Free energy of a sixteen-vertex model on the square lattice

Each edge of the infinite square lattice is empty (0) or carries a bond (1). A vertex has Boltzmann weight 1 with two bonds in line, two bonds at a right angle or four bonds; 3 with three bonds; and is otherwise forbidden. Bound κ = lim Z^(1/N), where Z sums these weights on a rectangle of N vertices, with the outgoing edges free. The free energy per vertex is −kT ln κ.

Bounds are rounded outwards (lower ones down, upper ones up), and the gaps between them come from the printed numbers.

Let λₙ and μₙ be the growth factors of Z per row on an open strip and on a cylinder, with rows of n vertices. Building Z column by column instead uses a matrix S that is symmetric, because the weights are mirror symmetric. Rayleigh's principle for S, with half of a strip as trial vector, gives κ^(n−m) ≥ λₙ/λₘ for even m < n, and tr Sⁿ gives κⁿ ≤ μₙ for even n (Calkin–Wilf).

Each growth factor is the top eigenvalue of a transfer matrix T, in which a row stands for the n edges that lead to the next. Rows equivalent under spatial symmetry form one class. Entry (i, j) sums the weights of all rows of class j that can follow one of class i. Rows that are forbidden, or that nothing can follow, are left out.

With no vertices a row is one free edge, so λ₀ = 2.
Strip of 1, on 0, 1: T = [1 5; 5 8], so λ₁ = (9 + √149)/2 ≈ 10.603.
Strip of 2, on 00, 01, 11: T = [1 8 17; 4 21 20; 17 40 32] has the characteristic factor x³ − 54x² − 396x + 1781, so λ₂ ≈ 60.096.
Cylinder of 2, joined both ways round, on 00, 01, 11: T = [1 6 11; 3 12 9; 11 18 20] has the characteristic factor x³ − 33x² − 29x + 546, so μ₂ ≈ 33.379.
Strip of 3, on 000, 001, 010, 011, 101, 111: T = [1 8 3 26 16 56; 4 20 13 72 16 68; 3 26 1 14 56 41; 13 72 7 57 68 80; 16 32 56 136 16 80; 56 136 41 160 80 128] maps (9, 14, 10, 20, 21, 37) to (3079, 4738, 3374, 6723, 7168, 12434), so 12434/37 ≤ λ₃ ≤ 3079/9. Numerically, λ₃ ≈ 337.31.
Cylinder of 3, on 000, 001, 011, 111: T = [1 9 30 36; 3 21 48 29; 10 48 68 42; 36 87 126 56] maps (12, 14, 22, 37) to (2130, 2459, 3842, 6494), so 3842/22 ≤ μ₃ ≤ 2130/12. Numerically, μ₃ ≈ 175.26.
Strip of 4, on 0000, 0001, 0010, 0011, 0101, 0110, 0111, 1001, 1011, 1111: T = [1 8 6 26 24 10 86 16 104 185; 4 20 25 68 64 43 237 16 116 224; 3 25 11 50 47 6 59 52 213 143; 13 68 50 201 80 34 207 64 288 272; 12 64 47 80 189 25 171 52 252 164; 10 86 12 68 50 10 92 185 286 218; 43 237 59 207 171 46 282 224 436 320; 16 32 104 128 104 185 448 16 128 272; 52 116 213 288 252 143 436 64 336 320; 185 448 286 544 328 218 640 272 640 512] maps (9, 14, 10, 20, 15, 16, 29, 21, 30, 53) to (16976, 26135, 19060, 37736, 28612, 30371, 54658, 40296, 57078, 100693), so 26135/14 ≤ λ₄ ≤ 40296/21. Numerically, λ₄ ≈ 1896.3.
Cylinder of 4, on 0000, 0001, 0011, 0101, 0111, 1111: T = [1 12 40 18 132 119; 3 30 78 36 185 96; 10 78 185 38 264 146; 9 72 76 120 210 65; 33 185 264 105 385 156; 119 384 584 130 624 272] maps (9, 10, 16, 11, 23, 41) to (8882, 10162, 16306, 10832, 22777, 41189), so 10832/11 ≤ μ₄ ≤ 16306/16. Numerically, μ₄ ≈ 1001.7.

Each eigenvalue lies between a Rayleigh quotient and the largest ratio (Tv)ᵢ/vᵢ of a positive vector (Collatz–Wielandt), and what follows uses those enclosures unrounded, or the exact values. The table skips some odd n, takes the best m, and gives the least gap so far in ln κ over the estimated entropy, Δ ≈ 0.963 per vertex.
n | m | κ ≥ | κ ≤ | gap/Δ | time
1 | 0 | 5.3016 | – | – | <0.01 s
2 | 0 | 5.4816 | 5.7775 | 5.5% | <0.01 s
3 | 2 | 5.6128 | – | 3.0% | <0.01 s
4 | 2 | 5.6173 | 5.6258 | 0.16% | <0.01 s
5 | 4 | 5.6204 | – | 0.10% | <0.01 s
6 | 4 | 5.62059 | 5.62095 | 0.0067% | <0.01 s
8 | 6 | 5.620670 | 5.620691 | 0.00039% | <0.01 s
10 | 8 | 5.6206719 | 5.6206735 | 3.0×10⁻⁵% | 0.01 s
12 | 10 | 5.62067202 | 5.62067214 | 2.2×10⁻⁶% | 0.05 s
14 | 12 | 5.6206720236 | 5.6206720334 | 1.8×10⁻⁷% | 0.2 s

Parity matters here: λ₂/λ₁ = 5.668 exceeds κ and μ₃^(1/3) = 5.596 is below κ.

Altogether 1.7264512339 ≤ ln κ ≤ 1.7264512357. With all weights raised to the powers 1 ∓ 0.0001, μ₁₄ gives κ ≤ 5.6202427182 and κ ≤ 5.6211013966. As ln κ is convex in that power, chords to κ ≥ 5.6206720236 bound its slope, the mean log weight per vertex: 0.763826 ≤ ⟨ln w⟩ ≤ 0.763889. So the entropy has 0.962562 ≤ ln κ − ⟨ln w⟩ ≤ 0.962626.